Order of two Bloch levels at Γ in a tetragonal lattice with space group P4/mnc

A particle in the infinite continuum has H = −∇² + V, with

V = 0.8 C₁ − 0.5 C₂
C₁ = cos x cos z + cos y cos z
C₂ = sin 2x sin y − sin x sin 2y

The coordinates are the phases bᵢ·r of the cell's reciprocal basis, so ∇² = ∂x² + ∂y² + 0.25∂z², with energies in units of ħ²b₁²/2m. Reciprocal vectors G = (h, j, l) have integer entries, and |G|² = h² + j² + 0.25l².

At Bloch vector k = (0, 0, 0), sector A is even under (x, y, z) → (−y, x, z), and odd under (−x + π, y + π, z + π) and (x, y, −z). Sector B is even under (y, −x, −z), and odd under (−x + π, y + π, z + π) and (−y + π, −x + π, z + π). Bound their lowest levels, E_A and E_B, and Δ = E_B − E_A.

Bounds are rounded outwards (lower ones down, upper ones up). Percentages, and bounds on Δ for this V, come from the printed numbers.

Term by term V ≥ −(0.8×2 + 0.5×2) = −2.6, and subdividing the cell proves V ≥ v = −1.61.

Sector A has symmetrized waves of kinetic energy 0.25, 2, 2.25, …, of which nine are needed.

function | kinetic energy t | mean square
f₁ = sin z | 0.25 | 1/2
f₂ = cos x sin 2z + cos y sin 2z | 2 | 1/2
f₃ = cos x cos y sin z | 2.25 | 1/8
f₄ = sin 3z | 2.25 | 1/2
f₅ = cos 2x sin z + cos 2y sin z | 4.25 | 1/2
f₆ = cos x cos y sin 3z | 4.25 | 1/8
f₇ = sin 2x sin y sin z − sin x sin 2y sin z | 5.25 | 1/4
f₈ = cos 2x sin 3z + cos 2y sin 3z | 6.25 | 1/2
f₉ = sin 3x sin y sin 2z − sin x sin 3y sin 2z | 11 | 1/4

C₁f₁ = (1/2) f₂
C₂f₁ = f₇
Vf₁ = 0.4 f₂ − 0.5 f₇
C₁f₂ = (1/2) f₁ + f₃ + (1/2) f₄ + (1/4) f₅ + f₆ + (1/4) f₈
C₂f₂ = (1/2) f₉
Vf₂ = 0.4 f₁ + 0.8 f₃ + 0.4 f₄ + 0.2 f₅ + 0.8 f₆ + 0.2 f₈ − 0.25 f₉

So f₁ has energy θ = 0.25, and squared couplings (after normalization) w₂ = 0.4² = 0.16 and w₇ = 0.5²/2 = 0.125. Orthogonal to f₁ and f₂, H ≥ t + v ≥ 2.25 − 1.61 = 0.64. So E = 0.086 is a lower bound if the Schur complement of H − E on f₁ and f₂ is nonnegative. Each other function lowers that by at most the product of its couplings over t + v − E, which leaves 1/2 × [[a, b], [b, c]], with
a = 0.164 − 0.125/3.554 ≥ 0.1288
c = 1.914 − 0.32/0.554 − 0.2/2.554 − 0.04/4.554 − 0.03125/9.304 ≥ 1.2459
b = 0.4
As a > 0 and ac ≥ b², E_A ≥ 0.086. From above, f₁ + u f₂ has energy (0.25 + 0.8 u + 2 u²)/(1 + u²), and u = −0.22 gives E_A ≤ 0.163.

Sector B starts at t = 0.25, 1, 2, …, of which seven are needed.

function | t | mean square
g₁ = cos z | 0.25 | 1/2
g₂ = cos x + cos y | 1 | 1
g₃ = cos x cos 2z + cos y cos 2z | 2 | 1/2
g₄ = cos x cos y cos z | 2.25 | 1/8
g₅ = cos 2x cos z + cos 2y cos z | 4.25 | 1/2
g₆ = sin 2x sin y cos z − sin x sin 2y cos z | 5.25 | 1/4
g₇ = sin 3x sin y − sin x sin 3y | 10 | 1/2

C₁g₁ = (1/2) g₂ + (1/2) g₃
C₂g₁ = g₆
Vg₁ = 0.4 g₂ + 0.4 g₃ − 0.5 g₆
C₁g₂ = g₁ + 2 g₄ + (1/2) g₅
C₂g₂ = (1/2) g₇
Vg₂ = 0.8 g₁ + 1.6 g₄ + 0.4 g₅ − 0.25 g₇

Here θ = 0.25, and w₂ = 0.4²×2 = 0.32, w₃ = 0.4² = 0.16 and w₆ = 0.5²/2 = 0.125. Keeping g₁ and g₂, with E = −0.34 below 2 − 1.61:
a = 0.59 − 0.16/0.73 − 0.125/3.98 ≥ 0.339
c = 2.68 − 0.64/0.98 − 0.16/2.98 − 0.0625/8.73 ≥ 1.966
b = 0.8
As a > 0 and ac ≥ b², E_B ≥ −0.34. From above, g₁ + u g₂ has energy (0.25 + 1.6 u + 2 u²)/(1 + 2 u²), and u = −0.38 gives E_B ≤ −0.05.

So far −0.503 ≤ Δ ≤ −0.136, which already puts B lower. Now let P project on a sector's n functions of least kinetic energy, listed above or not. Ritz's upper bound ignores the rest. Schur's lower bound keeps the couplings to them, but lowers V to −1.61 among them. Aronszajn's lowers W = V + 1.61 ≥ 0 to WP(PWP)⁻¹PW, and also bounds the second level, which Temple's inequality needs.

sector | n | Ritz (upper) | Schur | Aronszajn | Temple | (upper − best lower)/splitting | time
A | 1 | 0.25 | −0.11 | −0.07 | −0.49 | 101% | 3 ms
A | 4 | 0.156 | 0.118 | 0.119 | 0.059 | 12% | 4 ms
A | 9 | 0.13079 | 0.12986 | 0.12989 | 0.12649 | 0.28% | 4 ms
A | 20 | 0.13035 | 0.13001 | 0.13002 | 0.12804 | 0.10% | 5 ms
A | 44 | 0.1300663 | 0.1300621 | 0.1300621 | 0.1300114 | 0.0013% | 8 ms
B | 1 | 0.25 | −0.93 | −0.75 | no bound | 316% | 5 ms
B | 3 | −0.11 | −0.30 | −0.24 | −0.46 | 41% | 5 ms
B | 7 | −0.170 | −0.193 | −0.192 | −0.245 | 7.0% | 6 ms
B | 16 | −0.1849 | −0.1863 | −0.1863 | −0.1946 | 0.44% | 6 ms
B | 36 | −0.186060 | −0.186079 | −0.186079 | −0.186307 | 0.0060% | 9 ms
B | 81 | −0.18607702 | −0.18607712 | −0.18607712 | −0.18607893 | 3.2×10⁻⁵% | 18 ms

Hence −0.31614342 ≤ Δ ≤ −0.31613912, and B is lower. Among all the levels at this k (uncertified), E_A is band 3 and E_B is band 2.

First-order perturbation theory gives Δ = 0, missing the splitting. Second order gives 0.25 − 0.16/1.75 − 0.125/5 ≈ 0.1336 for A, which is provably too high, by about 1.1% of |Δ|. For B it gives 0.25 − 0.32/0.75 − 0.16/1.75 − 0.125/5 ≈ −0.2931, which is provably too low, by about 34% of |Δ|.

With λV in place of V, the two unrounded second-order sums predict Δ ≈ −0.4267 λ².

λ | predicted | certified Δ
−1 | −0.427 | [−0.317, −0.316]
0.25 | −0.0267 | [−0.0260, −0.0259]
0.5 | −0.107 | [−0.0968, −0.0967]
1 | −0.427 | [−0.317, −0.316]
2 | −1.71 | [−0.809, −0.808]
4 | −6.83 | [−1.48, −1.47]